Hydrogen in a hard sphere with a cubic field, a square-planar field and a magnetic field

In atomic units and without spin, H = ½(p + A)² − 1/r + 0.1(x⁴ + y⁴ + z⁴ − 3x²y² − 3y²z² − 3z²x²) + 0.2(x⁴ − 6x²y² + y⁴), with A = (−y, x, 0), in the continuum ball r < 2, with ψ = 0 at its wall. Enclose E, the lowest level with L_z ≡ 1 mod 4 and odd parity in z. Levels are counted within that sector.

Bounds are rounded outwards (lower ones and floors down, upper ones up). Gaps come from the printed numbers.

Split off U = 0.1(x⁴ + y⁴ + z⁴ − 3x²y² − 3y²z² − 3z²x²) + 0.2(x⁴ − 6x²y² + y⁴) + 0.5(x² + y²), which is at least −16/15 − 3.2 = −64/15 in the ball. The rest, including L_z, separates, and local energies bound its first levels:
level | orbital (m) | at least | with U = −64/15
1 | 3d (1) | 4.327 | 0.060
2 | 5g (−3) | 4.646 | 0.379
3 | 5g (1) | 8.646 | 4.379
4 | 7i (−3) | 10.139 | 5.872

Try f = r²(2 − r)Y(2, 1), where Y(ℓ, m) are normalized spherical harmonics with Condon–Shortley signs.
  (x⁴ + y⁴ + z⁴ − 3x²y² − 3y²z² − 3z²x²)Y(2, 1) = r⁴[−(4/21)Y(2, 1) + (5√6/231)Y(4, 1) − (5√42/231)Y(4, −3) + (5√30030/6006)Y(6, 5) + (5√455/429)Y(6, 1) + (0.033693)Y(6, −3)], and ⟨r⁴⟩ = 672/143.
  (x⁴ − 6x²y² + y⁴)Y(2, 1) = r⁴[−(8√42/231)Y(4, −3) + (4√30030/3003)Y(6, 5) + (4√182/1001)Y(6, −3)], and ⟨r⁴⟩ = 672/143.
  (x² + y²)Y(2, 1) = r²[(4/7)Y(2, 1) − (2√6/21)Y(4, 1)], and ⟨r²⟩ = 112/55.
With ⟨½p²⟩ = 9/2 and ⟨1/r⟩ = 3/4, E ≤ 4.5 − 0.75 + 1 − 64/715 + 32/55 ≤ 5.243, and the variance is 9.490. Temple's bound E ≥ ⟨H⟩ − variance/(ρ − ⟨H⟩) needs a floor ρ under level 2 but above ⟨H⟩, and 0.379 is too low.

To raise it, replace U by sU − (64/15)(1 − s), so that every level rises with s. A floor ρ for one level then stays valid at larger s. There, each negative root of (H − ρ)v = μ(H − ρ)²v in a basis gives a floor ρ + 1/μ for one of the levels below (Lehmann). With 168 polynomials, and each s chosen beforehand from their Ritz values:
s | floor used | new floors, from level 1 | seconds, given the matrices
0.25 | 5.872 for level 4 | 1.223, 1.617, 5.588 | 0.01
1 | 5.588 for level 3 | 4.655, 5.331 | 0.01
With ρ = 5.331 as the floor for level 2, the single function f gives about 5.2423 − 9.490/0.0887, so E ≥ −102. Four orthogonal functions, each normalized, do better:
function | row of H | row of H² | coefficient
r²(2 − r)Y(2, 1) | 5.2423, 1.9644, −0.3211, −0.0812 | 36.9722, 58.8676, −5.1628, −4.7715 | 50
r²(2 − r)(r − 7/5)Y(2, 1) | 1.9644, 12.5596, −0.2615, −0.2627 | 58.8676, 267.5310, −8.3140, −13.6046 | −12
r⁴(2 − r)Y(4, −3) | −0.3211, −0.2615, 6.8872, 4.6575 | −5.1628, −8.3140, 104.5517, 256.0386 | 10
r⁴(2 − r)(r − 11/7)Y(4, −3) | −0.0812, −0.2627, 4.6575, 19.3163 | −4.7715, −13.6046, 256.0386, 910.5817 | −3
That mixture has ⟨H⟩ ≈ 12887.2747/2753 ≈ 4.6812, ⟨H²⟩ ≈ 60886.4121/2753 ≈ 22.1164 and variance 0.203, so 4.36 ≤ E ≤ 4.69.

Lehmann's lower bound is Temple's for the best mixture. Here it and Ritz's upper bound use polynomials in r, x, y and z that vanish at the wall, and Δ ≈ 0.676 is the distance to level 2.
degree | functions | Lehmann from 5.331 | Ritz | gap/Δ | seconds, given the matrices
3 | 1 | −102 | 6 | 160 | 0.002
4 | 2 | 4.31 | 4.75 | 0.65 | 0.003
5 | 5 | 4.36 | 4.72 | 0.53 | 0.003
6 | 8 | 4.54 | 4.67 | 0.19 | 0.003
7 | 14 | 4.596 | 4.660 | 0.095 | 0.004
9 | 30 | 4.6548 | 4.6566 | 0.0027 | 0.005
11 | 55 | 4.65547 | 4.65561 | 2.1e-4 | 0.006
13 | 91 | 4.655580 | 4.655602 | 3.3e-5 | 0.01
16 | 168 | 4.65559834 | 4.65559870 | 5.3e-7 | 0.02
The first floor, 0.379, is below E itself.

The best function has ⟨x⁴ + y⁴ + z⁴ − 3x²y² − 3y²z² − 3z²x²⟩ ≈ −1.05 (f has −0.895), ⟨x⁴ − 6x²y² + y⁴⟩ ≈ −0.589 (f has 0) and ⟨x² + y²⟩ ≈ 1.01 (f has 1.16), and its largest weights are 0.8867 on Y(2, 1), 0.1123 on Y(4, −3), 4.5e-4 on Y(4, 1), 2.6e-4 on Y(6, 5) and 2.5e-4 on Y(8, −7) (uncertified).

Scaling the applied fields:
factor | steps in s | level 2's floor before | after | lower | upper
0.1 | 1 | 6.919 | 7.238 | 3.42564 | 3.42565
0.3 | 1 | 5.466 | 6.585 | 3.64952 | 3.64953
0.7 | 2 | 2.559 | 5.840 | 4.19974 | 4.19975
1 | 2 | 0.379 | 5.331 | 4.65559 | 4.65560
1.3 | 4 | −0.920 | 5.430 | 4.69272 | 4.69275